Stability against breakup of charges (+3, −2, −2, −2, +3) of masses (10, 3, 3, 3, 1) in a plane

Five point charges move in a continuous plane, with H = Σ pᵢ²/2mᵢ + Σᵢ<ⱼ qᵢqⱼ/rᵢⱼ and ħ = 1. Particles 1 to 5 have charges +3, −2, −2, −2, +3 and masses 10, 3, 3, 3, 1. E is the bottom of the spectrum, at zero total momentum. No exclusion principle is imposed, as if identical particles were bosons or all had different internal states. Labels such as 12 name groups of particles. Is there a bound state, and by how much?

All bounds are rounded outwards (lower ones down, upper ones up). Percentages come from the printed numbers and, except the first trial function's, are rounded down.

By the HVZ theorem the continuum starts at the lowest breakup into two fragments. A trial energy proves binding only against lower bounds on those. A fragment with no attraction counts as 0, and a pair with attraction −g/r and ν = 1/mᵢ + 1/mⱼ has −2g²/ν. Triples are bounded below by a verified local energy (Barta) or by their pairs, and quadruples by a splitting into triples. Upper bounds come from Gaussians or from their own breakups. Rounded outwards:
12, 13, 14: g = 6, ν = 13/30, energy [−166.16, −166.15]
25, 35, 45: g = 6, ν = 4/3, energy −54
123, 124, 134: [−224.10, −223.02], at least 34% below its pair 12
125, 135, 145: [−166.40, −166.15], not shown to be below its pair 12
235, 245, 345: [−76.76, −76.21], at least 41% below its pair 25
1234: [−249.76, −223.02]
1235, 1245, 1345: [−269.83, −245.64]
2345: [−88.01, −76.21]

The breakups, up to symmetry, are:
fragments | their charges | energy
123 + 45 | −1, +1 | [−278.10, −277.02]
1235 + 4 | +2, −2 | [−269.83, −245.64]
235 + 14 | −1, +1 | [−242.92, −242.36]
1234 + 5 | −3, +3 | [−249.76, −223.02]
125 + 34 | +4, −4 | [−166.40, −166.15]
2345 + 1 | −3, +3 | [−88.01, −76.21]
234 + 15 | −6, +6 | 0
The lowest is 123 + 45. If the lowest breakup has oppositely charged fragments, their 1/r tail binds them. Here every breakup is of that type. So the system is bound whatever a trial function gives.

A first trial function is exp(−Σ aᵢⱼrᵢⱼ²), with a₁₂ = a₁₃ = a₁₄ = 100, a₂₅ = a₃₅ = a₄₅ = 13 and the rest zero. Its kinetic energy is Σaν ≈ (3 × 100 × 13/30 + 3 × 13 × 4/3) ≈ 182. Each ⟨1/r⟩ is √(2π/Ω), where Ω is the pair's resistance in a network of conductances aᵢⱼ: Ω₁₂ = Ω₁₃ = Ω₁₄ = 0.009233, Ω₁₅ = 0.02897, Ω₂₃ = Ω₂₄ = Ω₃₄ = 0.01770, Ω₂₅ = Ω₃₅ = Ω₄₅ = 0.03154. The potential energy is −18 × 26.09 + 9 × 14.73 + 12 × 18.84 − 18 × 14.11 ≈ −365. The total, about −183, is 34% short of −278.10.

Sums of such Gaussians, symmetrized and with every aᵢⱼ locally optimized as a random search adds terms, under a growing cap on their widths, give in ball arithmetic the upper bounds U. Margins are relative, and rounded down.
Gaussians | U | margin below −278.10 | below −277.02 (no proof) | seconds
1 | −243 | −12.7% | −12.3% | 0.04
4 | −292 | 4.99% | 5.40% | 0.2
12 | −306 | 10.0% | 10.4% | 1.0
35 | −310.69 | 11.7% | 12.1% | 2.8
100 | −311.33 | 11.9% | 12.3% | 8.9
300 | −311.42 | 11.9% | 12.4% | 57

U first passes −278.10 with four Gaussians. The system is bound, by at least 33.3. A separate splitting of H into triples gives E ≥ −415.2, so the binding energy is at most 139.

In the last trial state (⟨1/r⟩ is rounded so as to raise the energy, and ⟨r⟩ is uncertified):
pairs | qᵢqⱼ | ⟨1/r⟩ | ⟨r⟩ | ⟨r⟩ of the pair alone
12, 13, 14 | −6 | 36.344 | 0.0645 | 0.0361
15 | +9 | 13.542 | 0.115 | –
23, 24, 34 | +4 | 17.247 | 0.0961 | –
25, 35, 45 | −6 | 16.526 | 0.111 | 0.111